A lower bound on the ¹P° energy of Sc¹⁷⁺ from three moments of the distance between electrons

In Sc¹⁷⁺, N = 4 electrons move around a fixed nucleus of charge Z = 21. In atomic units their nonrelativistic Hamiltonian is H = Σ h_i + Σ 1/r_ij, with h = −½∇² − Z/r and the second sum over the 6 pairs. We bound E, the lowest energy with total spin S = 0, orbital angular momentum L = 1 and odd parity, in the continuum and not just in a basis set. H conserves those and the z components of S and L, so we fix them all. States and levels of H always mean those of this sector. Working is shown rounded, but the final bounds have been verified in interval arithmetic from the exact integrals. Bounds on E are rounded outwards, and the windows between them come from the printed numbers. Some other working uses unrounded values, so its last digits may not match, and a number printed as zero may only be small.

Shells and pairs
The levels of h are −Z²/2n², which is −220.5 for the K shell (1s) and −55.125 for the L shell (2s and 2p). Call everything orthogonal to them external, or X. There h ≥ −Z²/18 = −24.50. The lowest occupation of the shells is K²L², with a one-electron energy of −(5/4)Z² = −551.25. Its only ¹P° term comes from the configuration 1s² 2s 2p.

The mean of any function of r₁₂ in a pair state is a combination of the direct and exchange radial integrals F^k and G^k of its k-th Legendre component. For Z = 1 these are:
integral | r₁₂ | 1/r₁₂ | 1/r₁₂²
F⁰(1s,1s) | 35/16 | 5/8 | 2/3
F⁰(1s,2s) | 1007/162 | 17/81 | 0.09007
G⁰(1s,2s) | −896/19683 | 16/729 | 512/10935
F⁰(1s,2p) | 2549/486 | 59/243 | 0.08833
G¹(1s,2p) | −896/2187 | 112/2187 | 256/3645
F⁰(2s,2p) | 2001/256 | 83/512 | 17/420
G¹(2s,2p) | −837/256 | 45/512 | 3/56

They scale as 1/Z, Z and Z². Here are the pair states at Z = 21, with the mean number of pairs that the ¹P° term has in each.
pair | number | integrals | ⟨r₁₂⟩ | ⟨1/r₁₂⟩ | ⟨1/r₁₂²⟩
1s² ¹S | 1 | F⁰ | 0.1042 | 13.12 | 294.0
1s2s ¹S | 1/2 | F⁰ + G⁰ | 0.2938 | 4.868 | 60.37
1s2s ³S | 3/2 | F⁰ − G⁰ | 0.2982 | 3.947 | 19.07
1s2p ¹P° | 1/2 | F⁰ + (1/3)G¹ | 0.2433 | 5.457 | 49.28
1s2p ³P° | 3/2 | F⁰ − (1/3)G¹ | 0.2563 | 4.740 | 28.63
2s2p ¹P° | 1 | F⁰ + (1/3)G¹ | 0.3203 | 4.020 | 25.73

The upper bound
Summed over the pairs, the repulsion is 13.12 + (1/2)·4.868 + (3/2)·3.947 + (1/2)·5.457 + (3/2)·4.740 + 4.020 = 35.34, so the hydrogenic state has the energy −515.91. With Z − q in place of Z in its orbitals, it has −(5/4)(Z² − q²) + 1.683(Z − q). That is least at q = 0.673, and gives E ≤ −516.47. Hydrogenic orbitals with the separate charges 20.7 for 1s, 19.7 for 2s and 19.1 for 2p, made orthogonal in order of n, give E ≤ −516.83.

A first lower bound
Bazley's inequality says that 1/r₁₂ ≥ Π(Π r₁₂ Π)⁻¹Π for any projector Π on pair states. For each pair we may choose Π according to where the other electrons are, since that commutes with everything that acts on the pair. Take Π to project on the KK, KL or LL pair states, whichever makes the number of K electrons 2. The resulting Hamiltonian conserves the occupation of the shells. With two K electrons, each pair within the K and L shells keeps a repulsion of 1/⟨r₁₂⟩. All other pairs keep nothing.

In K²L² the repulsion kept is 9.600 + (1/2)·3.403 + (3/2)·3.354 + (1/2)·4.111 + (3/2)·3.902 + 3.122 = 27.36, which gives an energy of −523.89. In K²LX, the K and L electrons must have spin 1/2. Of such terms, 1s² 2s ²S keeps the least repulsion, 9.600 + (1/2)·3.403 + (3/2)·3.354 = 16.33. In the same way, each other occupation that occurs in the sector has a floor under its energy.
occupation | one-electron energy ≥ | lowest term | repulsion kept | floor
K²LX | −520.62 | 1s² 2s ²S | 16.33 | −504.29
K²X² | −490.00 | 1s² ¹S | 9.60 | −480.40
KL³ | −385.88 | – | 0 | −385.88
KL²X | −355.25 | – | 0 | −355.25
KLX² | −324.62 | – | 0 | −324.62
L⁴ | −220.50 | – | 0 | −220.50
L³X | −189.88 | – | 0 | −189.88
L²X² | −159.25 | – | 0 | −159.25
Of the remaining occupations that symmetry doesn't rule out, KX³ has the lowest floor, −294.00.
Every floor is higher, so E ≥ −523.89.

Spending the spare energy
The other occupations have energy to spare, and we can trade it for more repulsion in the lowest one. Write V = 1/r₁₂, W = Π(Π r₁₂ Π)⁻¹Π and Q = 1 − Π. Bazley's inequality loses Δ = ΠVΠ − W. For any operator Y, expanding (1 − r₁₂Y)†V(1 − r₁₂Y) ≥ 0 gives V ≥ Y + Y† − Y†r₁₂Y. With Y = (1 − τ)W + τVΠ, that is V ≥ ΠVΠ − (1 − τ)²Δ + τ(QVΠ + ΠVQ). The last term takes the pair out of Π, and we remove it by completing a square with any κ > 0:
V ≥ ΠVΠ − (1 − τ)²Δ − τ²σ²/κ − κQ, where σ² = ΠV²Π − (ΠVΠ)².
The best τ is Δκ/(Δκ + σ²), which recovers τΔ. In return, a pair that is outside Π now attracts with strength κ. We use this only where the other electrons' shells are those of K²L² less a pair in Π, with its own κ and τ for KK, KL and LL pairs, and keep Bazley's inequality elsewhere.

For example, 1s2p ³P° has Δ = 4.740 − 1/0.2563 = 0.838 and σ² = 28.63 − 4.740² = 6.16. For small κ a class of pairs recovers about κΔ²/σ². Summed over the pairs:
pairs | Δ | σ² | Δ²/σ²
KK | 3.52 | 122 | 0.10
KL | 3.55 | 42.6 | 0.30
LL | 0.898 | 9.57 | 0.084

Each other occupation pays for every pair whose removal leaves the same shells as removing a pair from K²L². Its spare energy, the height of its floor above −523.89, has to cover both that payment and the gain in the bound.
occupation | spare energy | payment
K²LX | 19.59 | 2κ_KL + κ_LL
K²X² | 43.49 | κ_LL
KL³ | 138.0 | 3κ_KK + 3κ_KL
KL²X | 168.6 | κ_KK + 2κ_KL
KLX² | 199.3 | κ_KL
L⁴ | 303.4 | 6κ_KK
L³X | 334.0 | 3κ_KK
L²X² | 364.6 | κ_KK

The occupation with the least to spare for each payment is K²LX. A unit of its spare energy buys at first 0.30/2 = 0.15 from KL pairs or 0.084 from LL pairs. It pays nothing for KK pairs, so only the other occupations limit κ_KK. We optimize the prices in several forms, to two digits, and note which occupation has the least left over.
form | κ_KK | κ_KL | κ_LL | least left over | gain
all equal | 5.8 | 5.8 | 5.8 | K²LX | 1.98
only KK pairs | 45 | 0 | 0 | KL³ | 1.99
only KK and KL pairs | 36 | 8.1 | 0 | K²LX | 3.23
only KK and LL pairs | 45 | 0 | 17 | K²LX | 2.55
all free | 38 | 6.5 | 3.2 | K²LX | 3.30

The proof
KK pairs: σ²/κ is 122/38 = 3.20, so take τ = 0.52 ≈ 3.52/(3.52 + 3.20). The loss is 0.48²·3.52 + 0.52²·3.20 = 1.68.
KL pairs: σ²/κ is 42.6/6.5 = 6.55, so take τ = 0.35 ≈ 3.55/(3.55 + 6.55). The loss is 0.65²·3.55 + 0.35²·6.55 = 2.30.
LL pairs: σ²/κ is 9.57/3.2 = 2.99, so take τ = 0.23 ≈ 0.898/(0.898 + 2.99). The loss is 0.77²·0.898 + 0.23²·2.99 = 0.690.
So K²L² keeps a repulsion of 35.34 − 4.67 = 30.67, for an energy of −520.58. After paying, the lowest other floors are −504.29 − 2·6.5 − 3.2 = −520.49 for K²LX, −385.88 − 3·38 − 3·6.5 = −519.38 for KL³ and −480.40 − 3.2 = −483.60 for K²X².

Result
−520.59 ≤ E ≤ −516.83. The window of 3.76 is 11% of the hydrogenic state's repulsion, where Bazley's inequality alone left 7.06.